Spin conditions in density-matrix bounds: CuC, (11e, 8o)

The bond length is set to 1.80 Å. H is the Coulomb Hamiltonian of 11 electrons in the 8 natural orbitals of a CASSCF/cc-pVTZ solution, averaged equally over ²B₁ and ⁴A₂, with 12 inner orbitals (7 a₁, 1 a₂, 2 b₁, 2 b₂) kept full. This finite model is defined by its integrals in double precision, and its lower bounds say nothing about the continuum.

Orbitals (C2v labels; main atomic weights):
1 (b₁): Cu 3dπ
2 (a₁): σ on C; C 2s 85%
3 (b₂): Cu 3dπ
4 (a₁): σ on Cu; Cu 3d 86%, Cu 4s 10%
5 (a₁): σ; C 2p 59%, Cu 4s 28%
6 (b₁), 7 (b₂): C 2pπ
8 (a₁): σ*; Cu 4s 50%, C 2p 31%

The determinant Φ with occupations |22222100⟩ and unpaired spins up lies at −1676.5982 hartree. E is H's lowest doublet eigenvalue, in millihartree (mEh) from there, and −E will be called the correlation energy. How much does each way of imposing the spin tighten the lower bound, and can the bounds order the doublet and the quartet of this H?

Energy bounds are rounded outwards (lower ones down, upper ones up). The gaps and percentages that follow come from the printed numbers.

⟨H⟩ is linear in the one- and two-electron density matrices (the moments), so its minimum under conditions that every state obeys is a lower bound, here certified in interval arithmetic. The minimizing moments are called the optimum. With annihilators a, occupations n = a†a and their total N, ⟨B†B⟩ ≥ 0 for any linear combination B of monomials aa (D), a†a† (Q) or a†a (G). For aaa (T1) or a†aa (T2), the three-electron terms cancel in ⟨B†B + BB†⟩ ≥ 0. T2′ is ⟨B†B + CC†⟩ ≥ 0, where C is of type a†aa and B adds single annihilators to it.

Full CI (252 ²B₁ functions) gives a state Ψ with the leading weights |22222100⟩ 0.845, |22112111⟩ 0.030, |22121111⟩ 0.018, |22122110⟩ 0.018, |22220102⟩ 0.014, |22202102⟩ 0.010 and occupations 1.979, 1.978, 1.889, 1.926, 1.920, 1.020, 0.141, 0.146. Another doublet lies only about 4.0 mEh higher, so an optimum may resemble a mixture of states more than Ψ. Ψ proves E ≤ −99.388 and is numerically exact, so a lower bound's gap to that is its own slack. The lowest quartet (⁴A₂, led by |22221110⟩ 0.905, |22211111⟩ 0.034) is at most −104.332 and the lowest sextet (⁶A₂, led by |22211111⟩ 0.919, |22111121⟩ 0.043) is at most 48.1.

With only ⟨X(N − 11)⟩ = 0, for X = 1 or a†a, every spin is admitted, so the quartet caps the bound at −104.332. ⟨X(S_z − 1/2)⟩ = 0 admits every S ≥ 1/2, so the quartet caps that bound at −104.332. ⟨S²⟩ = 3/4 can also be put on spin-averaged moments. One can also fix ⟨S²⟩ together with any S_z of the doublet. In the top component, S_z = 1/2, which is Ψ's and has 6 ↑ and 5 ↓ electrons, ⟨S₋S₊⟩ = 3/4 − 1/2×3/2 = 0, so ⟨XS₊⟩ = 0 as well.

Lower bounds on E, with gaps over the correlation energy:
imposed | moments | DQG | DQG+T1 | DQG+T1+T2′ | seconds | ⟨S²⟩ at DQG
no spin | 352 | −129.0 (30%) | −123.0 (24%) | −108.53 (9.2%) | 0.4/0.7/4.0 | 2.44
S², averaged | 352 | −121.0 (22%) | −116.69 (17%) | −102.34 (3.0%) | 0.3/0.7/3.9 | 0.75
S_z = 1/2 alone | 876 | −125.8 (27%) | −119.8 (21%) | −107.45 (8.1%) | 1.4/2.9/17 | 2.48
S², S_z = 1/2, S₊ | 876 | −112.64 (13%) | −110.38 (11%) | −100.197 (0.81%) | 1.3/2.7/19 | 0.75

The top component closes 39% of the averaged DQG gap.

With S_z = 1/2 alone, the DQG optimum breaks ⟨XS₊⟩ = 0 for X = a†₆↓a₆↑.
term of XS₊ | Ψ | that optimum
a†₁↑a†₆↓a₆↑a₁↓ | 0.000 | −0.008
a†₂↑a†₆↓a₆↑a₂↓ | 0.000 | 0.001
a†₃↑a†₆↓a₆↑a₃↓ | −0.013 | −0.004
a†₄↑a†₆↓a₆↑a₄↓ | −0.001 | 0.004
a†₅↑a†₆↓a₆↑a₅↓ | 0.001 | 0.191
n₆↓ − n₆↑n₆↓ | 0.008 | 0.220
a†₆↓a†₇↑a₇↓a₆↑ | 0.008 | 0.213
a†₆↓a†₈↑a₈↓a₆↑ | −0.003 | −0.012
sum | 0.000 | 0.605

Even in the top component, the DQG optimum violates T1, for example on orbitals 3 [Cu 3dπ] and 6, 7 [C 2pπ]. For B = a₇↓a₆↓a₃↓ (braces are anticommutators), {B†, B} = n₃↓n₆↓n₇↓ + (1−n₃↓)(1−n₆↓)(1−n₇↓) = 1 − n₃↓ − n₆↓ − n₇↓ + n₃↓n₆↓ + n₃↓n₇↓ + n₆↓n₇↓ has the mean 0.001 in Ψ, but −0.006 in that optimum. Alone, this inequality gives E ≥ −112.60, closing 0.3% of the gap.

There too, the DQG optimum violates T2, for example on orbitals 3 [Cu 3dπ] and 6, 7 [C 2pπ]. For B = a†₆↑a₇↓a₃↓, {B†, B} = n₃↓(1−n₆↑)n₇↓ + (1−n₃↓)n₆↑(1−n₇↓) = n₆↑ − n₃↓n₆↑ + n₃↓n₇↓ − n₆↑n₇↓ has the mean 0.001 in Ψ, but −0.003 in that optimum. Alone, this inequality gains next to nothing.

With averaged moments, the DQG optimum violates T1, for example on orbitals 4 [σ on Cu], 5 [σ] and 8 [σ*]. For B = a₈↑a₅↑a₄↑, {B†, B} = n₄↑n₅↑n₈↑ + (1−n₄↑)(1−n₅↑)(1−n₈↑) = 1 − n₄↑ − n₅↑ − n₈↑ + n₄↑n₅↑ + n₄↑n₈↑ + n₅↑n₈↑ has the mean 0.005 in the averaged Ψ, but −0.012 in that optimum.

The quartet is bounded with averaged moments and ⟨S²⟩ = 15/4. With the top component's bounds and the two trial energies, that encloses its height above the doublet.
conditions | quartet ≥ | at least | at most
DQG | −121.30 | −121.30 − (−99.388) = −21.912 | −104.332 − (−112.64) = 8.308
DQG+T1 | −115.77 | −115.77 − (−99.388) = −16.382 | −104.332 − (−110.38) = 6.048
DQG+T1+T2′ | −106.44 | −106.44 − (−99.388) = −7.052 | −104.332 − (−100.197) = −4.135
DQG+T1+T2′ proves that the quartet is the lower of the two in these orbitals, and the last rung pins the splitting to a width of 2.917, or 59% of the trial energies' difference.